The transverse-field Ising model on a polyhedron of 8 triangles, 4 quadrilaterals and 2 hexagons, at Γ = 1

With Pauli matrices on 14 sites, H = C − Γ Σ Xᵢ and C = Σ J ZᵢZⱼ over 26 bonds:
J = 1 on the path 1–2–…–14, 1–4, 1–13, 2–12, 3–5, 3–7, 4–6, 5–7, 6–9, 8–11, 10–13, 10–14, 11–14, 12–14
Bound the lowest energy E₀.

Bounds are rounded outwards (lower ones down, upper ones up), and the values g(b) are rounded down before they are summed. Errors come from the printed bounds.

C is least, −18, in 8 configurations, such as {1,3,6,8,10,12} down, which frustrates 4–5, 5–7, 11–14, 13–14. So −18 − 14×1 = −32 ≤ E₀ ≤ −18. Give each site half of its bonds' energy, of size at most ½Σ|J|. Xᵢ anticommutes with that, so E₀ ≥ −4×√(1² + 1.5²) − 10×√(1² + 2²) ≥ −29.572. That ignores frustration. Sharing out only 0.5C, and bounding the rest by C's minimum, E₀ ≥ −0.5×18 − 4×√(1² + 0.75²) − 10×√(1² + 1²) ≥ −28.143.

No off-diagonal element is positive, so E₀ ≥ min Hψ/ψ over configurations, for any ψ > 0 (Barta). Take ψ = r^(C/2) with r = 0.711. If flipping site i raises C by 2bᵢ, then Hψ/ψ = Σ g(bᵢ) with g(b) = −b/2 − 0.711ᵇ, which is at least −2.256 at b = 4, −1.86 at 3, −1.506 at 2, −1.211 at 1, −1 at 0, −0.907 at −1, −0.979 at −2, −1.283 at −3, −1.914 at −4. The worst configuration at 8 of the 20 values of C:
C | configurations | down spins of the worst | Hψ/ψ
−18 | 8 | {1,3,6,8,10,12} | 4g(4) + 4g(3) + 4g(2) + 2g(0) ≥ −24.488
−14 | 32 | {1,3,5,8,10,12} | 2g(4) + 3g(3) + 6g(2) + g(1) + g(0) + g(−2) ≥ −22.318
−12 | 72 | {1,3,6,10,12} | 4g(4) + 2g(3) + 2g(2) + g(1) + 4g(0) + g(−3) ≥ −22.25
−4 | 2144 | {3,6,8,10} | 3g(4) + 2g(3) + g(2) + 3g(0) + g(−1) + 2g(−2) + g(−3) + g(−4) ≥ −21.056
4 | 1648 | {1,3,6} | 2g(4) + g(3) + g(2) + g(1) + 2g(0) + g(−1) + g(−2) + g(−3) + 4g(−4) ≥ −21.914
10 | 372 | {3,6} | 2g(4) + 3g(0) + 2g(−1) + 2g(−3) + 5g(−4) ≥ −21.462
20 | 8 | {1} | g(3) + g(−1) + 2g(−2) + 2g(−3) + 8g(−4) ≥ −22.603
26 | 2 | {} | 4g(−3) + 10g(−4) ≥ −24.272
The other 12 values of C give at least −22.464, so Barta's bound is E₀ ≥ −24.488.

The eigenvector certifies −22.15028 ≤ E₀ ≤ −22.15027. It has mean X ≈ 0.45, and weight ≈ 0.66 on the 8 minima of C. Optimized Barta and Rayleigh bounds, with sizes counted after symmetry, and errors from that upper end relative to the 4.15027 that it gains below −18:
  log ψ ∝ C (1 parameter): −24.469 (56%) and −21.438 (17%)
  a weight per bond (5 parameters): −23.828 (40%) and −21.615 (13%)
  + ZᵢZⱼ at distance 2 (10 parameters): −22.456 (7.4%) and −22.012 (3.3%)
  + all ZᵢZⱼ (18 parameters, 0.1 s): −22.362 (5.1%) and −22.072 (1.9%)
  + any function of each bᵢ (23 parameters, 0.2 s): −22.253 (2.5%) and −22.109 (0.99%)
Minimizing ⟨H⟩ subject only to ⟨O†O⟩ ≥ 0 needs no enumeration. It gives −22.683 (13%; 57 moments) with O spanned by 1 and single Paulis, −22.672 (13%; 139 moments) with bond ZZ too and −22.186 (0.86%; 1008 moments, 2 s) with all bond strings.

The two simple lower bounds at other fields, each retuned, with wC shared out among the sites and the rest bounded by C's minimum:
Γ | w | anticommutation ≥ | r | Barta ≥ | E₀ ≤
0.25 | 0.15 | −20.56 | 0.51 | −18.97 | −18.63
3 | 1 | −49.48 | 0.8616 | −47.20 | −44.03
10 | 1 | −142.43 | 0.9525 | −141.79 | −140.62